Raising a lower bound with T1 and T2 operators, a few at a time: 6 electrons in 5 orbitals of methanediol with its C–H6 bond stretched to 2.40 Å

Methanediol (CH₄O₂, SMILES OCO, with its heavy atoms numbered from the left), with its C–H6 bond stretched from 1.10 to 2.40 Å. Bond lengths in Å: C–O3 1.39. We keep 6 electrons in 5 localized RHF/def2-SVP orbitals, and freeze the other 20. Filled in the mean field: 1 = σ(C–O3), 2 = σ(C–H6), 3 = p(O3). Empty: 4 = σ*(C–H6), 5 = σ*(C–O3).

Let a_p and b_p remove an up and a down electron from orbital p, and E_pq = a_p†a_q + b_p†b_q. Then H = Σ h_pq E_pq + ½ Σ (pq|rs) (E_pq E_rs − δ_qr E_ps) is defined by these rounded integrals, with h_pq = h_qp and (pq|rs) = (qp|rs) = (rs|pq). Any others are set to zero. That can drop small repulsion integrals, apart from their mean field, which we add to h. With that and the rounding, this H is only a model of the active space. Energies are in millihartree.
h11 = −3637, h22 = −1795, h33 = −2967, h44 = −1909, h55 = −2339, h12 = −23, h13 = −8, h14 = 71, h15 = 282, h23 = 102, h24 = −357, h25 = −78, h34 = −133, h35 = 14, h45 = −128
(11|11) = 836, (11|22) = 286, (11|33) = 635, (11|44) = 379, (11|55) = 696, (22|22) = 424, (22|33) = 228, (22|44) = 417, (22|55) = 304, (33|33) = 735, (33|44) = 297, (33|55) = 543, (44|44) = 464, (44|55) = 404, (55|55) = 661
(12|12) = 8, (13|13) = 57, (14|14) = 18, (15|15) = 173, (23|23) = 5, (24|24) = 158, (25|25) = 12, (34|34) = 23, (35|35) = 26, (45|45) = 27
(11|12) = −2, (11|13) = 7, (11|14) = −31, (11|15) = −83, (11|23) = −25, (11|24) = 123, (11|25) = 25, (11|34) = 41, (11|35) = −2, (11|45) = 40, (22|12) = 9, (22|13) = −10, (22|14) = 21, (22|15) = 43, (22|23) = 2, (22|24) = −22, (22|25) = 2, (22|34) = −29, (33|12) = −9, (33|13) = 3, (33|14) = −36, (33|15) = −154, (33|23) = −9, (33|24) = 72, (33|25) = 21, (33|34) = 84, (33|35) = −10, (33|45) = 36, (44|12) = 12, (44|13) = −7, (44|14) = 20, (44|15) = 56, (44|23) = −8, (44|24) = 40, (44|25) = 2, (44|34) = −25, (44|35) = 2, (55|13) = 10, (55|14) = −19, (55|15) = −16, (55|23) = −25, (55|24) = 139, (55|25) = 9, (55|34) = 23, (55|45) = 17
(12|13) = −7, (12|14) = 10, (12|15) = 15, (12|23) = −2, (12|24) = 13, (12|25) = 6, (12|34) = −4, (12|45) = 9, (13|23) = −3, (13|25) = −6, (13|34) = −4, (13|35) = −27, (13|45) = −15, (14|15) = 28, (14|24) = 4, (14|25) = 7, (14|34) = −10, (14|35) = −7, (14|45) = 8, (15|23) = −10, (15|24) = 35, (15|25) = −10, (15|34) = −44, (15|35) = 8, (15|45) = −19, (23|24) = −25, (23|34) = 2, (24|25) = −2, (24|34) = 3, (24|45) = 3, (25|34) = 4, (25|35) = −3, (25|45) = 17, (34|45) = 8

E₀ is the lowest energy of this finite-basis H for N↑ = 3 up and N↓ = 3 down electrons. Write u_p = a_p†a_p and d_p = b_p†b_p for the occupations. ⟨H⟩ is linear in the moments, the expectation values of normal-ordered products, which make up the reduced density matrices (RDMs). As H is real, we can take the state to be real, so that a product and its adjoint have the same moment. We also average every state over exchanging up and down, so that ⟨d1⟩ = ⟨u1⟩ and so on. Minimizing ⟨H⟩ over all values of the moments that meet a chosen set of necessary conditions is a semidefinite program, and gives a lower bound (the variational 2-RDM method, or bootstrap).

The N-representability conditions that we impose are:
- Sum rules: ⟨(N↑ − 3)X⟩ = ⟨(N↓ − 3)X⟩ = 0, where X is 1, a_p†a_q or b_p†b_q.
- The square O†O has ⟨O†O⟩ ≥ 0 for every real combination O of the operators in a chosen basis, so that their moment matrix ⟨A†B⟩ is positive semidefinite. It has a block for each way of changing N↑ and N↓, up to exchanging them: a†a (with b†b and 1), a†b, aa, ba, a†a†, a†b†, a and a†. Complete blocks give the P (pair), Q (hole pair) and G (particle–hole) conditions.

For a cubic operator O, the three-body terms cancel in the anticommutator {O†, O} = O†O + OO†, which we take as its square. So ⟨{O†, O}⟩ ≥ 0 is one more condition on the same moments (Erdahl). Cubic operators in the basis get blocks of their own, with entries ⟨{A†, B}⟩. The blocks are a†aa (with b†ba) and b†aa, which if complete give the T2 condition, and aaa and baa, which give T1.

This H is small enough to diagonalize, so we do that first. To make a trial state, we take the main kets of the exact lowest state, and optimize and round their amplitudes. This trial state, which we don't normalize, gives an upper bound. In its kets, pq creates the singlet pair a_p†b_q† + a_q†b_p†, and pp creates a_p†b_p†.
ψ = 1000|11 22 33⟩ − 358|11 33 44⟩ − 77|22 33 55⟩ + 61|11 24 33⟩ + 36|11 23 44⟩ + 29|33 44 55⟩ + 20|15 22 34⟩ − 17|11 22 44⟩ − 15|11 22 55⟩ − 14|22 33 45⟩ + 10|12 33 45⟩ − 7|11 25 34⟩ − 7|12 33 55⟩ − 7|14 22 33⟩ − 7|15 23 44⟩ − 7|15 24 33⟩ − 7|22 33 44⟩ − 6|13 22 44⟩ + 5|11 44 55⟩ − 5|13 22 45⟩ + 5|15 22 44⟩ − 5|22 34 55⟩ + 5|25 33 44⟩ − 4|12 33 44⟩ + 4|14 33 55⟩ + 4|15 22 33⟩ − 3|11 23 55⟩ − 3|11 33 55⟩ + 3|13 22 55⟩ − 3|24 33 55⟩ + 2|11 22 35⟩ − 2|11 24 35⟩ − |12 34 55⟩ + |13 25 44⟩ − |13 44 55⟩ + |15 33 44⟩ + |22 35 44⟩
Its energy is U ≈ −10424.786, and its correlation energy, counted from its first ket, is 78. The orbitals hold 1.98, 1.77, 1.99, 0.24 and 0.02 electrons. By the gap we mean U minus the lower bound, and by a gain or loss a rise or fall of the lower bound. We also use E₀ to judge our progress and decide when to stop.

We start with every linear and quadratic operator in the basis. The bound is then −10426.078.

At each step we look for single operators or small groups that would rule out the current minimizer, and shortlist them, mainly by cheap estimates that use ψ. We try each candidate by solving again, and keep the one that raises the bound most per operator. Those that we show or work through are picked afterwards: the winner, and a sample that favours large gains and violations. Choices are made before rounding, and ties or very near ties are broken arbitrarily. Gains, losses and computed bounds follow from the rounded gaps, so a very small gain or loss shows as zero. Moments, matrix entries, weights and other diagnostics are each rounded from unrounded values, so they can disagree in the last digits, or show as zero when small. Numbers are computed in floating point unless they are called proved. Proved bounds are rounded outwards, and the windows between them come from the printed numbers, as do percentages. By the minimizer we mean the optimal moments, taken near their analytic centre if they aren't unique.

The dual solution is a certificate: it writes ⟨H⟩ as the bound plus nonnegative terms, such as weighted squares. A term's slack is its value in ψ, so the slacks add up to the gap and show where the bound, or ψ, falls short. In a tight certificate, an operator's square can therefore have a large weight only if the operator nearly annihilates ψ. A certificate's split into squares isn't unique, so squares that we quote in different places can come from different splits.

Step 1. The gap is 1.292. We try 24 candidates, and show 7.
Slack in each block or other part of the certificate, leaving out any that rounds to zero: a†a 0.76, a†b 0.17, ba 0.06, a†a† 0.12, a†b† 0.18.
Terms with most slack, taking at most one from each block: the square of a3†a1 + b3†b1 − 0.74 a4†a5 − 0.74 b4†b5 + … with weight 66 has 0.19; the square of a1†b5 − 0.47 a5†b5 − 0.33 a1†b1 + 0.23 a3†b1 + … with weight 377 has 0.11.
The off-diagonal moments that lower the minimizer's energy most, relative to ψ, are ⟨a1†b2†b4a5⟩ = −0.022 (−0.015 in ψ; coefficient 140 in ⟨H⟩, counting every term with this moment), ⟨a1†b1†b5a5⟩ = −0.0782 (−0.0763 in ψ; coefficient 346 in ⟨H⟩) and ⟨a1†b2†b5a4⟩ = −0.021 (−0.009 in ψ; coefficient 28 in ⟨H⟩).
Gains from some candidates: a1†a4a2, u5a4, b2†b1a4, b5†b4a4 and d5a4 → 0.009; b1†a2a1, b4†a5a2 and b5†a5a1 → 0.050; b1†a5a1, b1†a4a2, b2†a4a1, b4†a5a2 and b4†a5a4 → 0.062; b1†a5a1, b2†a4a1, b4†a5a2, b4†a5a4 and b5†a5a1 → 0.091; b1†a5a1, b4†a5a2 and b5†a5a1 → 0.047; b4†a5a2 and b5†a5a1 → 0.031; b4a4a1, b4a4a2, b5a4a2, b2a5a2 and b2a5a4 → 0.004.
A larger group can help where its members can't. So when progress is slow, we may also add many of a block's operators at once, and repeatedly drop those that the certificate needs least. Of the groups along the way that are small enough for one step (never over 14) and keep over 15% of the gain that the pruning starts with, we take the one that gains most per operator. Blocks that are hardly violated or lack fewer than four operators are left out. A dash means that the operators added gain too little to be worth pruning, or that pruning left no such group. In block a†aa the pruning starts from only 64 of the missing operators.
block | lowest eigenvalue if complete | missing operators | gain from all | group left by pruning | its gain | per operator
a†aa | −0.0031 | 175 | 1.246 | u2a1, u3a1, u4a1, b1†b2a1, d2a1, d3a1, d4a1, b4†b5a2 | 0.051 | 0.0064
b†aa | −0.0018 | 50 | 1.082 | b1†a5a1, b1†a4a2, b2†a4a1, b2†a4a3, b3†a4a1, b3†a4a2, b5†a3a2 | 0.178 | 0.025
baa | −0.0018 | 50 | 0.938 | b1a2a1, b2a2a1, b3a2a1, b2a3a1, b4a4a1, b4a5a1, b2a3a2, b3a3a2, b4a4a2, b5a4a2, b4a5a2, b4a5a3, b2a5a4, b4a5a4 | 0.210 | 0.015
We keep b1†a5a1, b1†a4a2, b2†a4a1, b2†a4a3, b3†a4a1, b3†a4a2 and b5†a3a2.
Along the way we also measured b1†a5a1, b1†a4a2, b2†a4a1, b3†a4a1, b3†a4a2 and b5†a3a2 together, which would have gained 0.157. That is more per operator than our choice, but we passed them over for gaining too little in all.

Step 2. The gap is 1.114. We try 47 candidates, and show 4.
Gains from some candidates: b2†a4a2, b4†a5a2 and b5†a5a1 → 0.086; b4†a5a2 and b5†a5a1 → 0.061; b5†a2a1 → 0.031; b1a5a1 and b3a5a3 → 0.003.
We again add many operators at once and prune them. In block a†aa the pruning starts from only 64 of the missing operators.
block | lowest eigenvalue if complete | missing operators | gain from all | group left by pruning | its gain | per operator
a†aa | −0.0025 | 175 | 1.068 | – | – | –
b†aa | −0.0015 | 43 | 0.904 | b1†a4a1, b1†a5a2, b2†a5a1, b2†a5a2, b2†a5a4, b3†a5a1, b3†a5a2, b4†a2a1, b4†a3a1, b4†a3a2, b4†a5a4, b5†a2a1, b5†a3a1, b5†a5a4 | 0.322 | 0.023
baa | −0.0015 | 50 | 0.760 | – | – | –
We keep b5†a2a1, which takes two electrons from σ(C–O3) and σ(C–H6) and puts one into σ*(C–O3).

If a square averages to −v at the minimizer, forcing it up to zero should raise the bound by about kv²/2, where k is its stiffness. A new operator often gains more than that, since it allows other squares too. One extra solve gives the stiffness of every square: 1/k = gᵀ(∇²Φ)⁻¹g, where g is the gradient of that average with respect to the independent moments, and Φ = −μ Σ log det is the interior-point solver's barrier, summed over the blocks and scalar inequalities, at the central path's point with μ = gap/200.

Step 3. The gap is 1.083. We try 31 candidates, and show 7.
The minimizer has ⟨u3d4⟩ = 0.1190 (0.1184 in ψ) and ⟨a1†b2†b1a3⟩ = −0.0007 (−0.0003 in ψ; coefficient −28 in ⟨H⟩). For A = b3†a4a2, B = b1†a4a1, C = b2†a4a3 and D = b2†a4a1,
⟨{A†, A}⟩ = ⟨u3⟩ + ⟨u2u4⟩ − ⟨u2d3⟩ − ⟨u3d4⟩ = 0.000631
⟨{A†, B}⟩ = −⟨a1†b2†b1a3⟩ = 0.000695, ⟨{B†, B}⟩ = ⟨u1⟩ + ⟨u1u4⟩ − ⟨u1d1⟩ − ⟨u1d4⟩ = 0.00195
⟨{A†, C}⟩ = −⟨a2†b2†b3a3⟩ = −0.00661, ⟨{B†, C}⟩ = −⟨a1†b2†b1a3⟩ = 0.0007, ⟨{C†, C}⟩ = ⟨u2⟩ − ⟨u2d3⟩ − ⟨u2d4⟩ + ⟨u3u4⟩ = 0.113
⟨{A†, D}⟩ = −⟨a1†b3†b2a2⟩ = 0.0018, ⟨{B†, D}⟩ = ⟨a1†a2⟩ − ⟨d1a1†a2⟩ − ⟨d4a1†a2⟩ = −0.0016, ⟨{C†, D}⟩ = ⟨u4a1†a3⟩ − ⟨d2a1†a3⟩ = 0.000, ⟨{D†, D}⟩ = ⟨u2⟩ + ⟨u1u4⟩ − ⟨u1d2⟩ − ⟨u2d4⟩ = 0.12
So O = A − 0.4B + 0.06C − 0.02D has ⟨{O†, O}⟩ = −0.000083, against 0.00026 in ψ.
Adding b1†a4a1 would give the enlarged matrix the lowest eigenvalue −0.00014, whose eigenvector's square has stiffness 550000, which suggests a gain of 0.005. It gains 0.014.
Other candidates:
add | lowest eigenvector of the enlarged matrix | eigenvalue −v | eigenvector's square in ψ | k | kv²/2 | gain
b2†a4a2 | 0.8 b2†a4a2 + 0.4 b1†a5a1 − 0.3 b1†a4a2 − 0.2 b3†a4a2 + … | −0.00028 | 0.00026 | 260000 | 0.010 | 0.023
b2†a4a2, b5†a5a4 | 0.8 b2†a4a2 + 0.4 b5†a5a4 − 0.3 b3†a4a2 + 0.3 b1†a5a1 + … | −0.00043 | 0.00033 | 160000 | 0.015 | 0.043
b4†a4a2 | 0.7 b1†a5a1 − 0.5 b1†a4a2 + 0.4 b3†a4a2 + 0.3 b4†a4a2 + … | −0.00013 | 0.00023 | 1400000 | 0.012 | 0.032
b5†a4a1 | 0.7 b1†a5a1 − 0.7 b1†a4a2 + 0.2 b3†a4a2 + 0.03 b5†a4a1 + … | −0.00010 | 0.00019 | 6900000 | 0.035 | 0.038
b5†a4a2 | 0.9 b1†a4a2 + 0.4 b3†a4a2 − 0.2 b5†a4a2 + 0.05 b1†a5a1 + … | −0.00010 | 0.000029 | 4300000 | 0.022 | 0.033
b1a5a1, b3a5a3 | b1a5a1 − 0.2 b3a5a3 | −0.000056 | 0.00033 | 730000 | 0.001 | 0.002
We keep b5†a4a1, which takes two electrons from σ(C–O3) and σ*(C–H6) and puts one into σ*(C–O3).

Step 4. The gap is 1.045. We try 42 candidates, and show 10.
The minimizer has ⟨u5d5⟩ = 0.0072 (0.0063 in ψ) and ⟨u1d4⟩ = 0.1188 (0.1180 in ψ). For A = b5†a5a4, B = b1†a4a1, C = b2†a4a2 and D = b5†a2a1,
⟨{A†, A}⟩ = ⟨u5⟩ + ⟨u4u5⟩ − ⟨u4d5⟩ − ⟨u5d5⟩ = 0.00064
⟨{A†, B}⟩ = ⟨a1†b5†b1a5⟩ = 0.00121, ⟨{B†, B}⟩ = ⟨u1⟩ + ⟨u1u4⟩ − ⟨u1d1⟩ − ⟨u1d4⟩ = 0.00196
⟨{A†, C}⟩ = ⟨a2†b5†b2a5⟩ = −0.00037, ⟨{B†, C}⟩ = −⟨a1†b2†b1a2⟩ = −0.0006, ⟨{C†, C}⟩ = ⟨u2⟩ + ⟨u2u4⟩ − ⟨u2d2⟩ − ⟨u2d4⟩ = 0.001
⟨{A†, D}⟩ = ⟨a1†a2†a5a4⟩ = 0.0040, ⟨{B†, D}⟩ = −⟨a1†b2†b4a5⟩ = 0.021, ⟨{C†, D}⟩ = ⟨a1†b2†b5a4⟩ = −0.017, ⟨{D†, D}⟩ = ⟨u5⟩ + ⟨u1u2⟩ − ⟨u1d5⟩ − ⟨u2d5⟩ = 0.87
So O = A − 0.7B + 0.1C + 0.01D has ⟨{O†, O}⟩ = −0.00023, against 0.00022 in ψ.
Adding b1†a4a1, b2†a4a2 and b5†a5a4 would give eigenvalue −0.00044 and stiffness 160000, so we expect 0.015. They gain 0.051, and separately they gain 0.018, 0.021 and 0.010.
Other candidates:
add | eigenvector | −v | in ψ | k | kv²/2 | gain
b1†a4a1 | 0.7 b3†a4a2 + 0.4 b1†a5a1 − 0.4 b1†a4a1 − 0.3 b1†a4a2 + … | −0.00016 | 0.00019 | 550000 | 0.007 | 0.018
b1†a5a3 | 0.7 b1†a5a1 − 0.7 b1†a4a2 + 0.08 b3†a4a1 + 0.04 b1†a5a3 + … | −0.0000095 | 0.00016 | 24000000 | 0.001 | 0.003
b2†a5a1 | 0.8 b1†a5a1 + 0.4 b2†a5a1 − 0.4 b1†a4a2 + 0.2 b3†a4a2 + … | −0.000059 | 0.00015 | 840000 | 0.001 | 0.006
b2†a4a2 | 0.8 b2†a4a2 + 0.5 b1†a5a1 − 0.3 b1†a4a2 − 0.1 b3†a4a2 + … | −0.00026 | 0.00023 | 260000 | 0.009 | 0.021
b2†a4a2, b4†a4a2, b5†a5a4 | 0.8 b2†a4a2 + 0.4 b5†a5a4 + 0.3 b1†a5a1 + 0.3 b4†a4a2 + … | −0.00053 | 0.00028 | 150000 | 0.021 | 0.073
b2†a4a2, b5†a5a2, b5†a5a4 | 0.8 b2†a4a2 + 0.4 b1†a5a1 + 0.4 b5†a5a4 − 0.3 b3†a4a2 + … | −0.00048 | 0.00029 | 170000 | 0.020 | 0.052
b5†a4a2 | 0.9 b1†a4a2 + 0.4 b3†a4a2 − 0.2 b5†a4a2 + 0.1 b1†a5a1 + … | −0.00010 | 0.000025 | 4500000 | 0.023 | 0.030
b5†a4a3 | 0.9 b1†a4a2 + 0.3 b3†a4a2 − 0.06 b1†a5a1 + 0.03 b5†a4a3 + … | −0.000094 | 0.000070 | 5500000 | 0.024 | 0.031
b1a5a1, b3a5a3 | b1a5a1 − 0.2 b3a5a3 | −0.000053 | 0.00033 | 710000 | 0.001 | 0.001
We keep b5†a4a3, which takes two electrons from p(O3) and σ*(C–H6) and puts one into σ*(C–O3).

Step 5. The gap is 1.014. We try 43 candidates, and show 9.
The minimizer has ⟨a1†b2†b5a4⟩ = −0.017 (−0.009 in ψ; coefficient 28 in ⟨H⟩) and ⟨u2d4⟩ = 0.00659 (0.00638 in ψ). For A = b2†a4a2, B = b2†a4a3, C = b5†a2a1 and D = b5†a3a2,
⟨{A†, A}⟩ = ⟨u2⟩ + ⟨u2u4⟩ − ⟨u2d2⟩ − ⟨u2d4⟩ = 0.001474
⟨{A†, B}⟩ = −⟨d2a2†a3⟩ + ⟨u4a2†a3⟩ = −0.01135, ⟨{B†, B}⟩ = ⟨u2⟩ − ⟨u2d3⟩ − ⟨u2d4⟩ + ⟨u3u4⟩ = 0.1130
⟨{A†, C}⟩ = ⟨a1†b2†b5a4⟩ = −0.0167, ⟨{B†, C}⟩ = 0, ⟨{C†, C}⟩ = ⟨u5⟩ + ⟨u1u2⟩ − ⟨u1d5⟩ − ⟨u2d5⟩ = 0.87
⟨{A†, D}⟩ = −⟨a2†b3†b4a5⟩ = 0.0086, ⟨{B†, D}⟩ = ⟨a2†b2†b5a4⟩ = 0.004, ⟨{C†, D}⟩ = −⟨u2a1†a3⟩ + ⟨d5a1†a3⟩ = 0.00, ⟨{D†, D}⟩ = ⟨u5⟩ + ⟨u2u3⟩ − ⟨u2d5⟩ − ⟨u3d5⟩ = 0.87
So O = A + 0.1B + 0.02C − 0.01D has ⟨{O†, O}⟩ = −0.000079, against 0.00039 in ψ.
Adding b2†a4a2 would give eigenvalue −0.00025 and stiffness 260000, so we expect 0.008. It gains 0.020.
Other candidates:
add | eigenvector | −v | in ψ | k | kv²/2 | gain
b1†a5a2 | 0.8 b1†a5a1 − 0.6 b1†a4a2 + 0.1 b3†a4a2 + 0.023 b1†a5a2 + … | −0.000058 | 0.00015 | 8500000 | 0.014 | 0.020
b1†a5a4 | 0.8 b1†a5a1 − 0.5 b1†a4a2 + 0.2 b3†a4a2 − 0.008 b1†a5a4 + … | −0.000053 | 0.00016 | 8000000 | 0.011 | 0.017
b2†a4a2, b4†a4a2 | 0.7 b2†a4a2 + 0.4 b1†a5a1 − 0.4 b1†a4a2 + 0.3 b4†a4a2 + … | −0.00040 | 0.00014 | 210000 | 0.017 | 0.050
b2†a4a2, b4†a4a2, b5†a5a4 | 0.8 b2†a4a2 + 0.4 b5†a5a4 + 0.4 b1†a5a1 + 0.3 b4†a4a2 + … | −0.00053 | 0.00027 | 150000 | 0.021 | 0.073
b2†a5a3 | 0.9 b1†a5a1 − 0.3 b1†a4a2 − 0.2 b2†a5a3 + 0.1 b3†a4a2 + … | −0.00013 | 0.00019 | 1400000 | 0.012 | 0.026
b4†a4a2 | 0.7 b1†a4a2 − 0.6 b1†a5a1 − 0.3 b4†a4a2 − 0.3 b3†a4a2 + … | −0.00010 | 0.00019 | 1000000 | 0.005 | 0.021
b5†a5a1 | 0.8 b1†a5a1 − 0.4 b5†a5a1 + 0.3 b3†a4a2 − 0.2 b1†a4a2 + … | −0.000070 | 0.00020 | 3000000 | 0.007 | 0.017
b3a5a1, b1a5a2, b2a5a4 | 0.9 b3a5a1 + 0.4 b1a5a2 + 0.1 b2a5a4 | −0.000078 | 0.00025 | 340000 | 0.001 | 0.001
We keep b2†a5a3, which takes two electrons from p(O3) and σ*(C–O3) and puts one into σ(C–H6). Since b2†a5a3 takes an electron from the nearly empty σ*(C–O3), and its adjoint puts an electron into the nearly full p(O3), both nearly annihilate ψ, and its square averages to only 0.0019 there. The new certificate has b2†a5a3 in the square of b1†a5a1 − 0.82 b1†a4a2 + 0.19 b3†a4a2 − 0.14 b2†a5a3 + …, with weight 289.

Step 6. The gap is 0.988. We try 44 candidates, and show 9.
The minimizer has ⟨a2†b5†b2a5⟩ = −0.0004 (0.0000 in ψ; coefficient 24 in ⟨H⟩). For A = b3†a4a2, B = b2†a4a2, C = b5†a5a4 and D = b5†a2a1,
⟨{A†, A}⟩ = ⟨u3⟩ + ⟨u2u4⟩ − ⟨u2d3⟩ − ⟨u3d4⟩ = 0.00069
⟨{A†, B}⟩ = ⟨a2†a3⟩ − ⟨d2a2†a3⟩ − ⟨d4a2†a3⟩ = 0.00070, ⟨{B†, B}⟩ = ⟨u2⟩ + ⟨u2u4⟩ − ⟨u2d2⟩ − ⟨u2d4⟩ = 0.00152
⟨{A†, C}⟩ = ⟨a2†b5†b3a5⟩ = 0.00030, ⟨{B†, C}⟩ = ⟨a2†b5†b2a5⟩ = −0.00043, ⟨{C†, C}⟩ = ⟨u5⟩ + ⟨u4u5⟩ − ⟨u4d5⟩ − ⟨u5d5⟩ = 0.00062
⟨{A†, D}⟩ = ⟨a1†b3†b5a4⟩ = 0.0051, ⟨{B†, D}⟩ = ⟨a1†b2†b5a4⟩ = −0.0160, ⟨{C†, D}⟩ = ⟨a1†a2†a5a4⟩ = 0.0039, ⟨{D†, D}⟩ = ⟨u5⟩ + ⟨u1u2⟩ − ⟨u1d5⟩ − ⟨u2d5⟩ = 0.87
So O = A − 0.8B − 0.7C − 0.02D has ⟨{O†, O}⟩ = −0.00031, against 0.00078 in ψ.
Adding b2†a4a2 and b5†a5a4 would give eigenvalue −0.00038 and stiffness 130000, so we expect 0.009. They gain 0.037, and separately they gain 0.012 and 0.014.
Other candidates:
add | eigenvector | −v | in ψ | k | kv²/2 | gain
b1†a3a2 | 0.9 b1†a4a2 + 0.3 b3†a4a2 − 0.1 b1†a3a2 + 0.03 b2†a5a3 + … | −0.00010 | 0.000053 | 2500000 | 0.013 | 0.023
b1†a5a2 | 0.8 b1†a5a1 − 0.6 b1†a4a2 − 0.1 b2†a5a3 + 0.03 b1†a5a2 + … | −0.000077 | 0.00012 | 6600000 | 0.020 | 0.028
b1†a5a3, b2†a4a2, b5†a5a4 | 0.7 b2†a4a2 + 0.6 b5†a5a4 − 0.2 b3†a4a2 − 0.2 b1†a5a3 + … | −0.00054 | 0.00031 | 110000 | 0.016 | 0.051
b2†a4a2 | 0.7 b2†a4a2 + 0.5 b1†a5a1 − 0.4 b1†a4a2 − 0.1 b3†a4a2 + … | −0.00019 | 0.00019 | 250000 | 0.005 | 0.012
b2†a4a2, b4†a4a2, b5†a5a4 | 0.8 b2†a4a2 + 0.5 b5†a5a4 + 0.3 b1†a5a1 + 0.3 b4†a4a2 + … | −0.00051 | 0.00028 | 130000 | 0.017 | 0.062
b3†a3a2 | 0.6 b3†a4a2 + 0.6 b1†a5a1 + 0.5 b1†a4a2 − 0.1 b3†a3a2 + … | −0.000017 | 0.000081 | 6500000 | 0.001 | 0.003
b5†a5a1 | 0.8 b1†a5a1 − 0.4 b5†a5a1 + 0.3 b3†a4a2 − 0.2 b1†a4a2 + … | −0.000057 | 0.00017 | 3600000 | 0.006 | 0.014
b1a5a1, b3a5a3 | b1a5a1 − 0.2 b3a5a3 | −0.000011 | 0.00033 | 710000 | <0.001 | 0.000
We keep b1†a5a2, which takes two electrons from σ(C–H6) and σ*(C–O3) and puts one into σ(C–O3).

Step 7. The gap is 0.960. We try 39 candidates, and show 6.
Slack by part: a†a 0.51, a†b 0.09, ba 0.05, a†a† 0.06, a†b† 0.18, b†aa 0.07.
Terms with most slack: the square of a1†a5 + b1†b5 + 0.74 a2†a4 − 0.78 + … with weight 146 has 0.15; the square of a1†b5† − a5†b1† + 0.14 a1†b4† − 0.14 a4†b1† + … with weight 170 has 0.06; the square of b1†a5a1 − 0.77 b1†a4a2 + 0.16 b3†a4a2 − 0.14 b2†a5a3 + … with weight 324 has 0.05.
add | eigenvector | −v | in ψ | k | kv²/2 | gain
b1†a3a2 | 0.9 b1†a4a2 + 0.3 b3†a4a2 − 0.1 b1†a3a2 − 0.05 b1†a5a1 + … | −0.00011 | 0.000064 | 2300000 | 0.014 | 0.026
b2†a4a2 | b2†a4a2 − 0.2 b1†a4a2 + 0.1 b2†a5a3 + 0.1 b2†a4a3 + … | −0.00024 | 0.00028 | 170000 | 0.005 | 0.008
b2†a4a2, b5†a5a4 | 0.8 b2†a4a2 + 0.5 b5†a5a4 − 0.2 b3†a4a2 + 0.1 b2†a5a3 + … | −0.00045 | 0.00042 | 110000 | 0.011 | 0.025
b3†a5a1 | 0.8 b1†a5a1 + 0.4 b3†a4a2 + 0.3 b3†a5a1 − 0.2 b1†a4a2 + … | −0.000036 | 0.00016 | 4700000 | 0.003 | 0.008
b5†a5a1 | 0.8 b1†a5a1 − 0.4 b5†a5a1 − 0.2 b1†a4a2 + 0.2 b3†a4a2 + … | −0.000086 | 0.00013 | 2800000 | 0.010 | 0.024
b1a5a1, b3a5a3 | b1a5a1 − 0.2 b3a5a3 | −0.000033 | 0.00033 | 710000 | <0.001 | 0.000
We keep b1†a3a2, which takes two electrons from σ(C–H6) and p(O3) and puts one into σ(C–O3). Since b1†a3a2 puts an electron into the nearly full σ(C–O3), and its adjoint puts an electron into the nearly full p(O3), both nearly annihilate ψ, and its square averages to only 0.0061 there. The new certificate has b1†a3a2 in the square of b1†a4a2 − 0.29 b1†a5a1 + 0.25 b3†a4a2 − 0.07 b1†a3a2 + …, with weight 448, and its cross terms with b1†a3a2 supply 62 of the coefficient 164 of ⟨d1a3†a4⟩ in ⟨H⟩.

Step 8. The gap is 0.934. We try 35 candidates, and show 6.
Gains from some candidates: b1†a4a1 and b5†a5a4 → 0.030; b1†a5a4 → 0.017; b2†a4a2 → 0.011; b2†a4a2, b4†a4a2 and b5†a5a4 → 0.049; b2†a4a2 and b5†a5a4 → 0.029; b5†a5a1 → 0.020.
We again add many operators at once and prune them. In block a†aa the pruning starts from only 64 of the missing operators.
block | lowest eigenvalue if complete | missing operators | gain from all | group left by pruning | its gain | per operator
a†aa | −0.0023 | 175 | 0.888 | – | – | –
b†aa | −0.0013 | 37 | 0.724 | b1†a4a1, b2†a5a1, b2†a5a2, b2†a5a4, b3†a5a1, b3†a5a2, b4†a2a1, b4†a3a1, b4†a3a2, b4†a4a2, b4†a5a4, b5†a3a1, b5†a4a2, b5†a5a4 | 0.345 | 0.025
baa | −0.0013 | 50 | 0.596 | – | – | –
We keep b1†a4a1, b2†a5a1, b2†a5a2, b2†a5a4, b3†a5a1, b3†a5a2, b4†a2a1, b4†a3a1, b4†a3a2, b4†a4a2, b4†a5a4, b5†a3a1, b5†a4a2 and b5†a5a4.

With 27 operators added, the bound is −10425.375 and the gap is 0.589. We stop here to keep the program small.

To judge what completing one block would gain, we can add up kv²/2 over the negative eigenvectors that it would have at the last minimizer:
block | lowest eigenvalue | Σ kv²/2 | gain
a†aa | −0.0012 | 1.4 | 0.543
b†aa | −0.00087 | 0.24 | 0.379
aaa | 0 | 0 | 0.000
baa | −0.00079 | 0.22 | 0.294
Completing every cubic block would leave a gap of 0.045.

To see which of the first 7 choices still matter, we take each out of the final basis in turn:
operators | gain when added | loss if removed now
b1†a5a1, b1†a4a2, b2†a4a1, b2†a4a3, b3†a4a1, b3†a4a2, b5†a3a2 | 0.178 | 0.501
b5†a2a1 | 0.031 | 0.049
b5†a4a1 | 0.038 | 0.037
b5†a4a3 | 0.031 | 0.038
b2†a5a3 | 0.026 | 0.027
b1†a5a2 | 0.028 | 0.034
b1†a3a2 | 0.026 | 0.038

Call an orbital full if it holds over 1.5 electrons in ψ, empty if under 0.5, and otherwise half-full. This is what the bound loses when a whole class of operators is taken out of the basis, leaving aside the constant and any linear operators:
takes electrons from | puts them into | operators | loss
empty, full | full | 13 | 0.688
full, full | full | 1 | 0.038
empty, empty | full | 1 | 0.053
full, full | empty | 6 | 0.315
empty, full | empty | 4 | 0.167
empty, empty | empty | 2 | 0.158

The sum-of-squares certificate for the conditions that we chose, rounded to rational numbers and verified in exact arithmetic, proves E₀ ≥ −10425.376. These are some of its main squares:
weight | operator | slack
452 | b1†a5a1 + 0.54 b3†a4a2 − 0.22 b5†a4a2 − 0.11 b2†a4a1 + … | 0.02
411 | b1†a4a2 + 0.58 b2†a5a1 + 0.3 b3†a4a2 − 0.19 b3†a5a1 + … | 0.03
316 | b5†a5a4 − 0.76 b1†a4a1 − 0.18 b2†a5a1 − 0.09 b2†a5a3 + … | 0.02
231 | b3†a5a1 − 0.68 b2†a4a3 − 0.25 b4†a3a2 + 0.23 b3†a4a1 + … | 0.03
153 | b5†a4a2 − 0.4 b2†a5a1 + 0.35 b4†a4a2 − 0.27 b1†a3a2 + … | 0.03
104 | b2†a5a2 − 0.61 b4†a5a4 + 0.45 b2†a4a1 − 0.34 b2†a5a3 + … | 0.03
To see why b2†a4a3 and b4†a3a2 go together, note that b2†a4a3|11 33 44⟩ = b4†a3a2|11 22 33⟩. These kets have amplitudes −358 and 1000 in ψ, so they cancel in b2†a4a3 + 0.36 b4†a3a2. Its square averages to 0.0004 in ψ, against 0.11 for b2†a4a3 alone.

With the trial state, we have proved −10425.376 ≤ E₀ ≤ −10424.785, a window of 0.591, or 0.76% of ψ's correlation energy. Our earlier diagonalization gave E₀ ≈ −10424.822, so the lower bound is off by 0.554 and the upper by 0.037.